At which order in the interaction does each density-matrix bound fail? Cyanogen (NCCN), (12e, 10o)

The model geometry is linear, with these bond lengths in Å: C1–N1, C2–N2 1.15; C1–C2 1.38. H is the Coulomb Hamiltonian of 12 electrons in the 10 active orbitals of a ¹Ag CASSCF/cc-pVDZ solution, with 7 inner orbitals (4 ag, 3 b₁u) kept full. The orbitals listed are the canonical Hartree–Fock orbitals of this H. This finite model is defined by its integrals in double precision, and its lower bounds say nothing about the continuum.

Orbitals (D2h labels; main atomic weights):
1 (ag): nonbonding σ; N 2s 57%, N 2p 35%
2 (b₁u): nonbonding σ; N 2s 58%, N 2p 41%
3 (b₂u), 4 (b₃u): π(C–N, C–C); C 2p 61%, N 2p 39%
5 (b₂g), 6 (b₃g): π(C–N); N 2p 63%, C 2p 37%
7 (b₂u), 8 (b₃u): π*(C–N); N 2p 61%, C 2p 38%
9 (b₂g), 10 (b₃g): π*(C–N, C–C); C 2p 62%, N 2p 37%

The determinant Φ with occupations |2222220000⟩ lies at −184.6018 hartree. E is H's lowest singlet eigenvalue, in millihartree (mEh) from there, and −E will be called the correlation energy. Now let F be Φ's Fock operator and H(λ) = F + λ(H − F), with integrals again in double precision. E(λ) is its lowest singlet eigenvalue minus ⟨Φ|H(λ)|Φ⟩. How do the lower bounds on E(λ)/λ² depend on λ?

Energy bounds are rounded outwards (lower ones down, upper ones up). The gaps and percentages that follow come from the printed numbers.

⟨H⟩ is linear in the one- and two-electron density matrices (the moments), so its minimum under conditions that every state obeys is a lower bound, here certified in interval arithmetic. The minimizing moments are called the optimum. With annihilators a, occupations n = a†a and their total N, ⟨B†B⟩ ≥ 0 for any linear combination B of monomials aa (D), a†a† (Q) or a†a (G). For aaa (T1) or a†aa (T2), the three-electron terms cancel in ⟨B†B + BB†⟩ ≥ 0. The moments are spin-invariant, and obey the sum rules ⟨X(N − 12)⟩ = ⟨XS_z⟩ = 0 for X = 1 or a†a.

The orbital energies are −759, −713, −593, −593, −490, −490, 154, 154, 427, 427 mEh. As λ → 0, E/λ² tends to the MP2 energy. In it, moving electrons i,j → a,b gives −c(x² + y² − xy)/Δ, with the repulsion integrals x = (i,a|j,b) and y = (i,b|j,a), the rise Δ in orbital energies, and c = 1, 2 or 4 orderings of the indices. The largest terms are:
5,6 → 7,8: (5,7|6,8) = 8 and (5,8|6,7) = 82, so −4×(8² + 82² − 8×82)/1288 = −19.0
3,6 → 7,10: (3,7|6,10) = −85 and (3,10|6,7) = −64, so −4×(85² + 64² − 85×64)/1664 = −14.1
4,5 → 8,9: (4,8|5,9) = 85 and (4,9|5,8) = 64, so −4×(85² + 64² − 85×64)/1664 = −14.1
3,4 → 7,8: (3,7|4,8) = 74 and (3,8|4,7) = 8, so −4×(74² + 8² − 74×8)/1494 = −13.2
3,5 → 7,9: (3,7|5,9) = 69 and (3,9|5,7) = 7, so −4×(69² + 7² − 69×7)/1664 = −10.4
4,6 → 8,10: (4,8|6,10) = −69 and (4,10|6,8) = −7, so −4×(69² + 7² − 69×7)/1664 = −10.4
5,6 → 9,10: (5,9|6,10) = −69 and (5,10|6,9) = −8, so −4×(69² + 8² − 69×8)/1834 = −9.3
From unrounded integrals, all terms add up to −154.32 (uncertified).

Bounds on E/λ², from above by the numerically exact full-CI state Ψ, with each gap as a share of that correlation energy. Pauli caps each spin orbital at one electron, and – was not solved. At λ = 2 and −1, the lowest state is no longer one that resembles Φ.
λ | weight of Φ | upper | D+Pauli | DQ | DG | DQG | DQG+T1 | DQG+T1+T2
1/32 | 0.99990 | −154.95 | −307556 (198387%) | −886 (472%) | −178.2 (15%) | −161.30 (4.1%) | −158.48 (2.3%) | –
1/16 | 0.99961 | −155.60 | −155608 (99905%) | −864 (455%) | −179.2 (15%) | −161.94 (4.1%) | −159.10 (2.2%) | –
1/8 | 0.9984 | −156.9078 | −79593 (50626%) | −825 (426%) | −181.2 (15%) | −163.35 (4.1%) | −160.44 (2.3%) | −156.9157 (0.0050%)
1/4 | 0.9935 | −159.5907 | −41543 (25931%) | −762 (377%) | −185.6 (16%) | −166.50 (4.3%) | −163.41 (2.4%) | −159.6370 (0.029%)
1/2 | 0.9723 | −165.353 | −22450 (13477%) | −702 (325%) | −196.2 (19%) | −174.14 (5.3%) | −170.49 (3.1%) | −165.659 (0.19%)
1 | 0.870 | −180.32 | −12630 (6904%) | −2273 (1161%) | −228.2 (27%) | −196.35 (8.9%) | −190.89 (5.9%) | −182.40 (1.2%)
2 | 0.002 | −304.70 | −7037 (2209%) | −2061 (576%) | −424.4 (39%) | −324.58 (6.5%) | −318.98 (4.7%) | −308.17 (1.1%)
−1/2 | 0.9788 | −144.633 | −36028 (24810%) | −2699 (1766%) | −168.7 (17%) | −159.11 (10%) | −156.21 (8.0%) | −144.963 (0.23%)
−1 | 0.000 | −278.91 | −19839 (7013%) | −4787 (1616%) | −1145 (311%) | −474.8 (70%) | −396.6 (42%) | −297.50 (6.7%)
seconds at λ = 1 | – | – | 0.08 | 0.1 | 0.1 | 0.2 | 0.4 | 3.2

If a gap in E goes as λᵖ, then doubling λ multiplies the gap in E/λ² by 2ᵖ⁻².
conditions | λ | p
D+Pauli | 1/32 to 1/16 | 2 + log₂(155452.4/307401.05) = 1.0
DQ | 1/32 to 1/16 | 2 + log₂(708.4/731.05) = 2.0
DG | 1/32 to 1/16 | 2 + log₂(23.6/23.25) = 2.0
DQG | 1/32 to 1/16 | 2 + log₂(6.34/6.35) = 2.0
DQG+T1 | 1/32 to 1/16 | 2 + log₂(3.50/3.53) = 2.0
DQG+T1+T2 | 1/8 to 1/4 | 2 + log₂(0.0463/0.0079) = 4.6
To judge by these couplings: D+Pauli fails already at first order; DQ, DG, DQG and DQG+T1 get the second-order (MP2) term wrong; DQG+T1+T2 has an error that falls much faster than λ².

An eigenvalue is the least value of a condition's mean square over B with coefficients of norm 1. These are uncertified, like the moments below (– if above −10⁻⁵).
λ | 1/8 | 1/4 | 1/2 | 1 | 2 | −1/2 | −1
G at the DQ optimum | −0.048 | −0.17 | −0.59 | −3.0 | −2.7 | −2.4 | −2.7
T1 at the DQG optimum | −0.00005 | −0.00023 | −0.0014 | −0.010 | −0.094 | −0.00079 | −0.12
T2 at the DQG optimum | −0.00014 | −0.00059 | −0.0027 | −0.015 | −0.16 | −0.0026 | −0.25

At λ = 1/4, the DQ optimum violates G, for example on orbitals 3, 4 [π(C–N, C–C)] and 5, 6 [π(C–N)]. Take B₁ = a†₆↑a₄↑ and B₂ = a†₃↑a₅↑.
rounded mean of | Ψ | DQ
B₁†B₁ = n₄↑(1−n₆↑) = n₄↑ − n₄↑n₆↑ | 0.002 | −0.001
B₂†B₂ = (1−n₃↑)n₅↑ = n₅↑ − n₃↑n₅↑ | 0.001 | −0.001
B₁†B₂ = a†₄↑a₆↑a†₃↑a₅↑ = a†₃↑a†₄↑a₆↑a₅↑ | 0.000 | −0.008
The last column's −0.001 for B₁ is already impossible, and the cross term makes it worse. For B = B₁ + B₂, ⟨B†B⟩ = −0.001 − 0.001 − 2×0.008 = −0.018, against 0.003 in Ψ.

At λ = 1/4, the DQG optimum violates T1, for example on orbitals 3, 4 [π(C–N, C–C)], 7, 8 [π*(C–N)] and 9, 10 [π*(C–N, C–C)]. Take B₁ = a₁₀↑a₇↑a₄↓, B₂ = a₁₀↑a₈↓a₃↑ and B₃ = a₉↓a₇↑a₃↑ (braces are anticommutators).
rounded mean of | Ψ | DQG
{B₁†, B₁} = n₄↓n₇↑n₁₀↑ + (1−n₄↓)(1−n₇↑)(1−n₁₀↑) = 1 − n₄↓ − n₇↑ − n₁₀↑ + n₄↓n₇↑ + n₄↓n₁₀↑ + n₇↑n₁₀↑ | 0.00091 | 0.00088
{B₂†, B₂} = n₃↑n₈↓n₁₀↑ + (1−n₃↑)(1−n₈↓)(1−n₁₀↑) | 0.00087 | 0.00054
{B₃†, B₃} = n₃↑n₇↑n₉↓ + (1−n₃↑)(1−n₇↑)(1−n₉↓) | 0.00040 | 0.00024
{B₁†, B₂} = [n₁₀↑ + (1−n₁₀↑)]a†₄↓a†₇↑a₈↓a₃↑ = a†₄↓a†₇↑a₈↓a₃↑ | −0.00065 | −0.00061
{B₁†, B₃} = [n₇↑ + (1−n₇↑)]a†₄↓a†₁₀↑a₉↓a₃↑ = a†₄↓a†₁₀↑a₉↓a₃↑ | 0.00018 | 0.00033
{B₂†, B₃} = [n₃↑ + (1−n₃↑)]a†₈↓a†₁₀↑a₉↓a₇↑ = a†₈↓a†₁₀↑a₉↓a₇↑ | 0.00017 | 0.00008
For B = B₁ + B₂ − B₃, the last column gives ⟨B†B + BB†⟩ = 0.00088 + 0.00054 + 0.00024 − 2×0.00061 − 2×0.00033 − 2×0.00008 = −0.00038, against 0.00018 in Ψ.

At λ = 1/4, the DQG optimum violates T2, for example on orbitals 3 [π(C–N, C–C)], 6 [π(C–N)], 7 [π*(C–N)] and 9, 10 [π*(C–N, C–C)]. Take B₁ = a†₉↑a₇↑a₃↑ and B₂ = a†₉↑a₁₀↑a₆↑.
rounded mean of | Ψ | DQG
{B₁†, B₁} = n₃↑n₇↑(1−n₉↑) + (1−n₃↑)(1−n₇↑)n₉↑ = n₉↑ + n₃↑n₇↑ − n₃↑n₉↑ − n₇↑n₉↑ | 0.00122 | 0.00115
{B₂†, B₂} = n₆↑(1−n₉↑)n₁₀↑ + (1−n₆↑)n₉↑(1−n₁₀↑) | 0.00046 | 0.00018
{B₁†, B₂} = [(1−n₉↑) + n₉↑]a†₃↑a†₇↑a₁₀↑a₆↑ = a†₃↑a†₇↑a₁₀↑a₆↑ | 0.00061 | 0.00054
In the last column the cross term's size exceeds the Cauchy–Schwarz limit √(0.00115×0.00018) = 0.00045. For B = B₁ − 2B₂, ⟨B†B + BB†⟩ = 0.00115 + 4×0.00018 − 4×0.00054 = −0.00029, against 0.00062 in Ψ.

At λ = 2, the DQ optimum violates G, for example on orbitals 5, 6 [π(C–N)] and 7, 8 [π*(C–N)]. Take B₁ = a†₅↑a₈↑ and B₂ = a†₆↓a₇↓.
rounded mean of | Ψ | DQ
B₁†B₁ = (1−n₅↑)n₈↑ = n₈↑ − n₅↑n₈↑ | 0.408 | −0.081
B₂†B₂ = (1−n₆↓)n₇↓ = n₇↓ − n₆↓n₇↓ | 0.408 | −0.081
B₁†B₂ = a†₈↑a₅↑a†₆↓a₇↓ = −a†₆↓a†₈↑a₇↓a₅↑ | −0.023 | −0.425
The last column's −0.081 for B₁ is already impossible, and the cross term makes it worse. For B = B₁ + B₂, ⟨B†B⟩ = −0.081 − 0.081 − 2×0.425 = −1.012, against 0.770 in Ψ.

At λ = −1, the DG optimum violates Q, for example on orbitals 1, 2 [nonbonding σ]. For B = a†₁↑a†₂↑, B†B = (1−n₁↑)(1−n₂↑) = 1 − n₁↑ − n₂↑ + n₁↑n₂↑ has the rounded mean 0.000 in Ψ, but −0.083 in that optimum.

The DQ gap is 44 times the DG gap with repulsion (λ = 1), and 5.2 times it with attraction (λ = −1).